Contact wells on a network of wires

(a) A network has the vertices A, B, C, D, wires of lengths AB = 2, BC = 1, BD = 2 and AC = 2, and one infinite lead at A, one infinite lead at B, one infinite lead at C and two infinite leads at D. A continuous ψ on it has the energy ∫ψ′² − Σgᵢψ(i)², with g = (1/2, 1, 2, −3/2) at the vertices. Enclose the lowest energy E₀.
(b) As in (a), with g = (3/2, 1, 2, −3/2).

Bounds are rounded outwards (lower ones down, upper ones up). Gaps and percentages come from the rounded numbers as printed.

(a) At fixed values v on the wells, the least ∫(ψ′² + κ²ψ²) is κv·Mv. A stretch of length L adds coth κL to M's diagonal at both ends and −1/sinh κL between them, and a half-line adds 1. So E₀ ≥ −κ² exactly when κM − diag g ≥ 0, and as no off-diagonal entry is positive it is enough that κ(Mv)ᵢ ≥ gᵢvᵢ for one positive v. Rational e^κ makes M rational.

κ = ln 3 gives (coth, 1/sinh) = (5/4, 3/4) for L = 1 and (41/40, 9/40) for L = 2. With v = (1, 1, 1, 1),
  (13/5) ln 3 ≥ 1/2, as (Mv)₁ = 61/20 − 9/40 − 9/40 = 13/5
  (31/10) ln 3 ≥ 1, as (Mv)₂ = −9/40 + 43/10 − 3/4 − 9/40 = 31/10
  (23/10) ln 3 ≥ 2, as (Mv)₃ = −9/40 − 3/4 + 131/40 = 23/10
  (14/5) ln 3 ≥ −3/2, as (Mv)₄ = −9/40 + 121/40 = 14/5
so E₀ ≥ −ln²3 > −1.207.

κ = ln 2 gives (coth, 1/sinh) = (5/3, 4/3) for L = 1 and (17/15, 8/15) for L = 2. With v = (2, 3, 6, 1),
  (26/15) ln 2 ≥ 1, as (Mv)₁ = 98/15 − 8/5 − 16/5 = 26/15
  (26/5) ln 2 ≥ 3, as (Mv)₂ = −16/15 + 74/5 − 8 − 8/15 = 26/5
  (266/15) ln 2 ≥ 12, as (Mv)₃ = −16/15 − 4 + 114/5 = 266/15
  (23/15) ln 2 ≥ −3/2, as (Mv)₄ = −8/5 + 47/15 = 23/15
so E₀ ≥ −ln²2 > −0.481.

κ = ln(9/5) gives (coth, 1/sinh) = (53/28, 45/28) for L = 1 and (3593/2968, 2025/2968) for L = 2. Then v = (1, 1, 2, 0) has Mv = (4079/2968, 601/424, 2509/424, −2025/2968), and κv·Mv = (4079/2968 + 601/424 + 2509/212) ln(9/5) < 1/2 + 1 + 8 = Σgv². So E₀ ≤ −ln²(9/5) < −0.345.

So −0.481 ≤ E₀ ≤ −0.345, a gap of 31% of |E₀|. Numerically (uncertified) E₀ ≈ −0.4331. On the same scale the lower bounds −1.207 and −0.481 miss it by 179% and 11%, and the upper by 20%.

(b) κ = ln 3 gives (coth, 1/sinh) = (5/4, 3/4) for L = 1 and (41/40, 9/40) for L = 2. With v = (1, 1, 1, 1),
  (13/5) ln 3 ≥ 3/2, as (Mv)₁ = 61/20 − 9/40 − 9/40 = 13/5
  (31/10) ln 3 ≥ 1, as (Mv)₂ = −9/40 + 43/10 − 3/4 − 9/40 = 31/10
  (23/10) ln 3 ≥ 2, as (Mv)₃ = −9/40 − 3/4 + 131/40 = 23/10
  (14/5) ln 3 ≥ −3/2, as (Mv)₄ = −9/40 + 121/40 = 14/5
so E₀ ≥ −ln²3 > −1.207.

κ = ln(11/5) gives (coth, 1/sinh) = (73/48, 55/48) for L = 1 and (7633/7008, 3025/7008) for L = 2. With v = (2, 2, 3, 1),
  (29423/7008) ln(11/5) ≥ 3, as (Mv)₁ = 11137/1752 − 3025/3504 − 3025/2336 = 29423/7008
  (32699/7008) ln(11/5) ≥ 2, as (Mv)₂ = −3025/3504 + 8233/876 − 55/16 − 3025/7008 = 32699/7008
  (17929/2336) ln(11/5) ≥ 6, as (Mv)₃ = −3025/3504 − 55/24 + 25299/2336 = 17929/2336
  (15599/7008) ln(11/5) ≥ −3/2, as (Mv)₄ = −3025/3504 + 21649/7008 = 15599/7008
so E₀ ≥ −ln²(11/5) > −0.622.

κ = ln 2 gives (coth, 1/sinh) = (5/3, 4/3) for L = 1 and (17/15, 8/15) for L = 2. Then v = (1, 1, 2, 0) has Mv = (5/3, 26/15, 86/15, −8/15), and κv·Mv = (5/3 + 26/15 + 172/15) ln 2 < 3/2 + 1 + 8 = Σgv². So E₀ ≤ −ln²2 < −0.480.

So −0.622 ≤ E₀ ≤ −0.480, a gap of 28% of |E₀|. Numerically (uncertified) E₀ ≈ −0.5081. On the same scale the lower bounds −1.207 and −0.622 miss it by 138% and 22%, and the upper by 5.5%.